Band bottom of a rectangular array of quantum dots with plane group pg

A particle in the infinite continuum has H = −∇²/(4π²) + V. The cell is spanned by perpendicular vectors of lengths 1 and 0.8. With centres in fractional coordinates, V = −2 in discs of radius 0.1 centred at (0.2, 0.7) and (0.8, 0.2); V = −2 in discs of radius 0.15 centred at (0.45, 0.05) and (0.55, 0.55); and V = 0 elsewhere. Bound its least energy E₀.

Bounds are rounded outwards (lower ones down, upper ones up), and each term in a sum's upper bound is rounded up. Percentage widths come from the printed numbers.

The discs fill f = 2×π×0.1²/0.8 ≈ 0.07854 and 2×π×0.15²/0.8 ≈ 0.176715 of the cell. So ⟨V⟩ ≈ −0.51051, its variance is σ² ≈ 0.7604, and −2 ≤ E₀ ≤ −0.510. Wave vectors are listed in the reciprocal basis, so exp(2πi G·r) is periodic for integers G = (h, j), and |G|² = h² + 1.5625j². The ground state is periodic, and every wave but the constant has kinetic energy t = |G|² ≥ 1. Temple's bound fails, since 1 − 2 doesn't exceed ⟨V⟩. Capping all those t at 1 lowers H to 1 + V minus the projector on the constant. So E is a lower bound if 1 + V − E is positive, with harmonic mean at least 1. At E = −1.373 that mean is 1/(0.07854/0.373 + 0.176715/0.373 + 0.744745/2.373) ≈ 1.0018.

The Fourier coefficients are V(G) = Σ V f F S, where F = 2J₁(x)/x at x = 2π|G| × radius, and S is the mean of exp(−2πi G·r) over the centres. Let w sum |V(G)|² over a set of equivalent G, so that by Parseval the w total σ². Among the first shells, it vanishes for (0, 1). Off the constant, H ≥ t − 2, so by the Schur complement any E below −1 with Σ w/(t − 2 − E) ≤ ⟨V⟩ − E is a lower bound. Try E = −1.217, with F and w calculated from unrounded values:

G | count | t | x | F | S | w | w/(t − 0.783) ≤
(1, 0) | 2 | 1 | 0.63, 0.94 | 0.951, 0.893 | 0.309, −0.951 | 0.12901 | 0.5946
(1, 1) | 4 | 2.5625 | 1.01, 1.51 | 0.879, 0.741 | 0.905 + 0.294i, −0.095 − 0.294i | 0.04518 | 0.0254
(2, 0) | 2 | 4 | 1.26, 1.88 | 0.815, 0.617 | −0.809, 0.809 | 0.0106 | 0.0033
(2, 1) | 4 | 5.5625 | 1.48, 2.22 | 0.749, 0.497 | 0.559 + 0.182i, 0.182 + 0.559i | 0.09544 | 0.0200
(0, 2) | 2 | 6.25 | 1.57, 2.36 | 0.722, 0.449 | −0.809 − 0.588i, 0.809 − 0.588i | 0.05387 | 0.0099
(1, 2) | 4 | 7.25 | 1.69, 2.54 | 0.682, 0.384 | −0.25 − 0.182i, −0.769 + 0.559i | 0.08169 | 0.0127
(3, 0) | 2 | 9 | 1.88, 2.83 | 0.617, 0.283 | −0.809, −0.588 | 0.0377 | 0.0046

The remaining 0.307, or 40% of σ², has t ≥ 10.25 and adds at most 0.0325. The total, 0.7030, is under ⟨V⟩ − E ≥ 0.7064, so E₀ ≥ −1.217, which beats −1.373.

Now keep all waves below t = Λ, and write [g] for a function's matrix in them. Schur's bound subtracts ([V²] − [V]²)/(Λ − 2 − E) from [V]. Capping the kinetic energy at Λ replaces [V] by [1/(Λ + V − E)]⁻¹ − Λ + E, since a positive g is at least [1/g]⁻¹. Either way, E is a lower bound if t plus that matrix has no eigenvalue below E.

waves | Λ | Ritz (upper) | Schur | capped | width/(⟨V⟩ − E₀) | time
1 | 1 | −0.51 | −1.67 | −1.38 | 382% | 5 ms
9 | 4 | −0.64 | −0.94 | −0.87 | 101% | 6 ms
23 | 10.25 | −0.717 | −0.766 | −0.760 | 19% | 8 ms
71 | 29 | −0.7363 | −0.7431 | −0.7429 | 2.9% | 22 ms
199 | 80.6 | −0.7378 | −0.7395 | −0.7395 | 0.75% | 0.1 s
603 | 239 | −0.73834 | −0.73863 | −0.73863 | 0.13% | 2.2 s

So −0.73863 ≤ E₀ ≤ −0.73834. The table's percentages take ⟨V⟩ − E₀ as 0.22783. From 71 waves on, the width falls about as Λ^−1.5. The Ritz state has kinetic energy 0.23, and 6.5% and 42% of its weight in the two sets of discs, which fill 7.9% and 18%.

Second-order perturbation theory has Σw/t ≈ 0.1290 + 0.0176 + 0.0027 + 0.0172 + 0.0086 + 0.0113 + 0.0042, plus at most 0.0300. Its energy, in [−0.732, −0.701], is provably too high.

At other strengths:

V scaled by | ⟨V⟩ | capped, one wave | E₀ from 199 waves
−1 | 0.511 | 0.181 | [0.3496, 0.3504]
0.25 | −0.128 | −0.187 | [−0.1411, −0.1409]
1 | −0.511 | −1.373 | [−0.7395, −0.7378]
4 | −2.042 | −7.281 | [−4.945, −4.924]